Lower bounds from smaller clusters, for charges (−1, −1, +4, −1, −1) of masses (10, 10, 2, 1, 1) in a plane

Five point charges move in a continuous plane, with H = Σ pᵢ²/2mᵢ + Σᵢ<ⱼ qᵢqⱼ/rᵢⱼ and ħ = 1. Particles 1 to 5 have charges −1, −1, +4, −1, −1 and masses 10, 10, 2, 1, 1. E is the bottom of the spectrum, at zero total momentum, with identical particles symmetric in space. Labels such as 13 name groups of particles. Bound E by splitting H.

Bounds are rounded outwards (lower ones down, upper ones up). Gaps, and percentages of them, come from the printed numbers.

If H is split into pieces, E is at least the sum of their ground energies. An attraction −g/r with kinetic energy νk²/2, where the momentum k is conjugate to the separation, has the ground energy −2g²/ν. An isolated pair has ν = 1/mᵢ + 1/mⱼ:
attracting pairs | g | ν | energy alone
13, 23 | 4 | 0.6 | −160/3
34, 35 | 4 | 1.5 | −64/3

Drop the repulsions (12, 14, 15, 24, 25, 45) and divide each particle's kinetic energy equally among its attractions. Rounded down, the pairs get ν₁₃ = ν₂₃ = 0.225; ν₃₄ = ν₃₅ = 1.125, so E ≥ −2[2 × 16/0.225 + 2 × 16/1.125] ≥ −341.34. Better, particle 3 gives 0.5 to 13 and 0.5 to 23. Then ν₁₃ = ν₂₃ = 0.35; ν₃₄ = ν₃₅ = 1, and E ≥ −2[2 × 16/0.35 + 2 × 16/1] ≥ −246.86.

At zero total momentum p₁ can be eliminated, and any combination Σcₙpₙ with cⱼ − cᵢ = 1 (and c₁ = 0) is conjugate to the separation of i and j. A semidefinite program picks
k₁₃ = 0.469p₂ + p₃ + 0.435p₄ + 0.435p₅, ν₁₃ = 0.454
k₂₃ = −0.469p₂ + 0.531p₃ − 0.033p₄ − 0.033p₅, ν₂₃ = 0.454
k₃₄ = −0.081p₃ + 0.919p₄ + 0.006p₅, ν₃₄ = 1.197
k₃₅ = −0.081p₃ + 0.006p₄ + 0.919p₅, ν₃₅ = 1.197
To three decimals, Σνk² is 0.2p₂² + 0.598p₃² + 1.097p₄² + 1.097p₅² + 0.2p₂·p₃ + 0.199p₂·p₄ + 0.199p₂·p₅ + 0.2p₃·p₄ + 0.2p₃·p₅ + 0.199p₄·p₅, and twice the kinetic energy is 0.2p₂² + 0.6p₃² + 1.1p₄² + 1.1p₅² + 0.2p₂·p₃ + 0.2p₂·p₄ + 0.2p₂·p₅ + 0.2p₃·p₄ + 0.2p₃·p₅ + 0.2p₄·p₅. Unrounded, the latter minus the former is positive semidefinite. So E ≥ −2[2 × 16/0.454 + 2 × 16/1.197] ≥ −194.44.

A triple can also keep part of a repulsion. Each takes a positive part of the kinetic form, which fixes its three ν (rounded here, with their shares of the isolated values; the rest of each is spent in triples that lack that pair). Its energy is at least inf (hφ)/φ for its Hamiltonian h and any φ > 0 (Barta). Here log φ is a polynomial of 255 terms in compactified distances, and Bernstein expansions verify the infimum. With optimized shares:
123: potential −3/r₁₃ − 3/r₂₃ + 1/r₁₂, with ν₁₃ = 0.4485 (75%), ν₂₃ = 0.4485 (75%), ν₁₂ = 0.1144 (57%). Its pair 13 alone would have −40.13, and the triple is above −75.987.
134 (and likewise 135, 234, 235): potential −0.5/r₁₃ − 1.52/r₃₄ + 1/r₁₄, with ν₁₃ = 0.06374 (11%), ν₃₄ = 0.46505 (31%), ν₁₄ = 0.30804 (28%). Its pair 34 alone would have −9.936, and the triple is above −10.102.
345: potential −0.96/r₃₄ − 0.96/r₃₅ + 1/r₄₅, with ν₃₄ = 0.3564 (24%), ν₃₅ = 0.3564 (24%), ν₄₅ = 0.4876 (24%). Its pair 34 alone would have −5.172, and the triple is above −5.692.
So E ≥ −75.987 − 4 × 10.102 − 5.692 ≥ −122.09.

From above, 300 correlated Gaussians give E ≤ −117.09, in ball arithmetic. Relative to that energy:
pieces | E ≥ | gap | seconds
pairs, equal shares | −341.34 | 192% | –
pairs, tuned shares | −246.86 | 111% | –
pairs, mixed momenta | −194.44 | 66% | 0.02
triples | −122.09 | 4.3% | 130
Thus −122.09 ≤ E ≤ −117.09, from the row for triples. Triples close 94% of the gap that pairs leave.

The rest is uncertified. The triples' own trial energies add up to −120.82, so up to about 25% of their gap comes from bounding them, and the rest from the splitting. With the repulsions dropped, the best triples would give about −187. In the Gaussian state the repulsion is 21.3 (12), 24.2 (14, 15, 24, 25) and 3.45 (45), or 63% of the pairs' gap of 77.35. Each triple's mean in that state exceeds its bound. The last column is the loss, relative to |E|, of the best splitting without that triple and its copies.
triple | mean | excess, over all copies | loss without it
123 | −75.033 | 0.954 | 25%
134 (×4) | −9.232 | 3.480 | 28%
345 | −5.137 | 0.555 | 3.0%

The relaxations' optimal ⟨1/r⟩, beside the Gaussian state's:
pairs | coupling | pairs' optimum | triples' optimum | Gaussians
12 | +1 | dropped | 21 | 21.3
13, 23 | −4 | 35.2 | 29 | 28.8
14, 15, 24, 25 | +1 | dropped | 5.7 | 6.04
34, 35 | −4 | 13.4 | 7.4 | 6.61
45 | +1 | dropped | 3.0 | 3.45